Levels of the one-dimensional well 3e^(−|x|) − e^(−3|x|), from integrals of the potential

On the whole line, H = −d²/dx² − g v(x), with v = 3e^(−|x|) − e^(−3|x|). Write its levels as −κ², with κ₁ > κ₂ > …. Bound κ₁ for g = 0.06, 0.2, 0.49, 0.8, 1.5 and 4, using only integrals of v and its derivatives. Relative errors are in brackets.

Bounds are rounded outwards (lower ones down, upper ones up). Percentages come from the printed numbers.

The Faddeev–Zakharov trace identities say that Σκ = I₁ + m₀, Σκ³ = I₃ − 3m₂, Σκ⁵ = I₅ + 5m₄ and Σκ⁷ = I₇ − 7m₆. The I are the Korteweg–de Vries integrals below, and mₙ = −∫₀^∞ kⁿ ln|t(k)| dk/π, where t is the transmission amplitude. Since |t| ≤ 1, the mₙ are moments of a positive measure, and dropping them gives bounds that alternate in direction.

Here, for x > 0, v′ = 3e^(−3x) − 3e^(−x) and v″ = 3e^(−x) − 9e^(−3x). Over the whole line, and enclosed in interval arithmetic,
∫v = 16/3 ≈ 5.333333
∫v² = 19/3 ≈ 6.333333
∫v³ = 3008/315 ≈ 9.549206
∫v⁴ = 473/30 ≈ 15.76667
∫v′² = 3
∫vv′² = 128/35 ≈ 3.657143
∫v″² = 9

I₁ = (1/4)∫gv ≈ 1.333333g
I₃ = (3/16)∫g²v² ≈ 1.187500g²
I₅ = (5/32)∫(g³v³ − g²v′²/2) ≈ 1.492063g³ − 0.2343750g²
I₇ = (35/256)∫(g⁴v⁴ − 2g³vv′² + g²v″²/5) ≈ 2.155599g⁴ − 1.000000g³ + 0.2460938g²

For g ≤ 0.49 there is exactly one level: I₁ > 0 requires one, a wall at x = 0 removes at most one, and a validated node count finds none on either side of it. So κ₁ lies above I₁ and I₅^(1/5) (if I₅ > 0), and below I₃^(1/3) and I₇^(1/7). Cauchy–Schwarz does better: m₂² ≤ m₀m₄ raises the lower bound, and m₄² ≤ m₂m₆ lowers the upper one. Errors are measured from the middle of the node count's interval.
- g = 0.06: the four integrals are about 0.0800000, 0.00427500, −0.000521464 and 0.000697874. So κ₁ is above 0.080 (40%), and below 0.163 (23%) and 0.355 (168%). Cauchy–Schwarz leaves 0.092 (31%) to 0.157 (19%), and node counting gives 0.1324 < κ₁ < 0.1325.
- g = 0.2: the four integrals are about 0.266667, 0.0475000, 0.00256150 and 0.00529271. So κ₁ is above 0.266 (23%) and 0.303 (13%), and below 0.363 (4.5%) and 0.473 (36%). Cauchy–Schwarz leaves 0.328 (5.6%) to 0.3572 (2.8%), and node counting gives 0.34751 < κ₁ < 0.34752.
- g = 0.49: the four integrals are about 0.653333, 0.285119, 0.119266 and 0.0657041. So κ₁ is above 0.6533 (0.54%) and 0.6535 (0.51%), and below 0.6582 (0.20%) and 0.678 (3.2%). Cauchy–Schwarz leaves 0.6558 (0.16%) to 0.65751 (0.098%), and node counting gives 0.656864 < κ₁ < 0.656865.

With any number of levels, κ₁³ ≤ I₃, κ₁⁷ ≤ I₇ and κ₁² ≥ I₅/I₃. If κ₁³ has to exceed I₃/2, then κ₁⁵ + (I₃ − κ₁³)^(5/3) ≥ I₅ is stronger.
- g = 0.8: the four integrals are about 1.06667, 0.760000, 0.613936 and 0.528433. So κ₁ is below 0.9126 (0.53%) and 0.9130 (0.58%), and above 0.8987 (1.0%) and 0.90678 (0.11%). As I₁ exceeds the best upper bound, there are at least two levels. Node counting gives 0.907775 < κ₁ < 0.907776, and numerically κ ≈ 0.9078 and 0.2151, whose cubes make up 99.7% of I₃.
- g = 1.5: the four integrals are about 2.00000, 2.67188, 4.50837 and 8.09143. So κ₁ is below 1.388 (3.1%) and 1.3481 (0.12%), and above 1.298 (3.6%) and 1.34615 (0.023%). As I₁ exceeds the best upper bound, there are at least two levels. Node counting gives 1.346464 < κ₁ < 1.346465, and numerically κ ≈ 1.34646, 0.612087 and 0.0726889, whose cubes make up 99.96% of I₃.
- g = 4: the four integrals are about 5.33333, 19.0000, 91.7420 and 491.771. So κ₁ is below 2.67 (11%) and 2.425 (0.89%), and above 2.19 (8.9%) and 2.352 (2.1%). As I₁ exceeds twice the best upper bound, there are at least three levels. Node counting gives 2.4035 < κ₁ < 2.4036, and numerically κ ≈ 2.4036, 1.6051, 0.97099 and 0.39692, whose cubes make up all but at most 0.01% of I₃.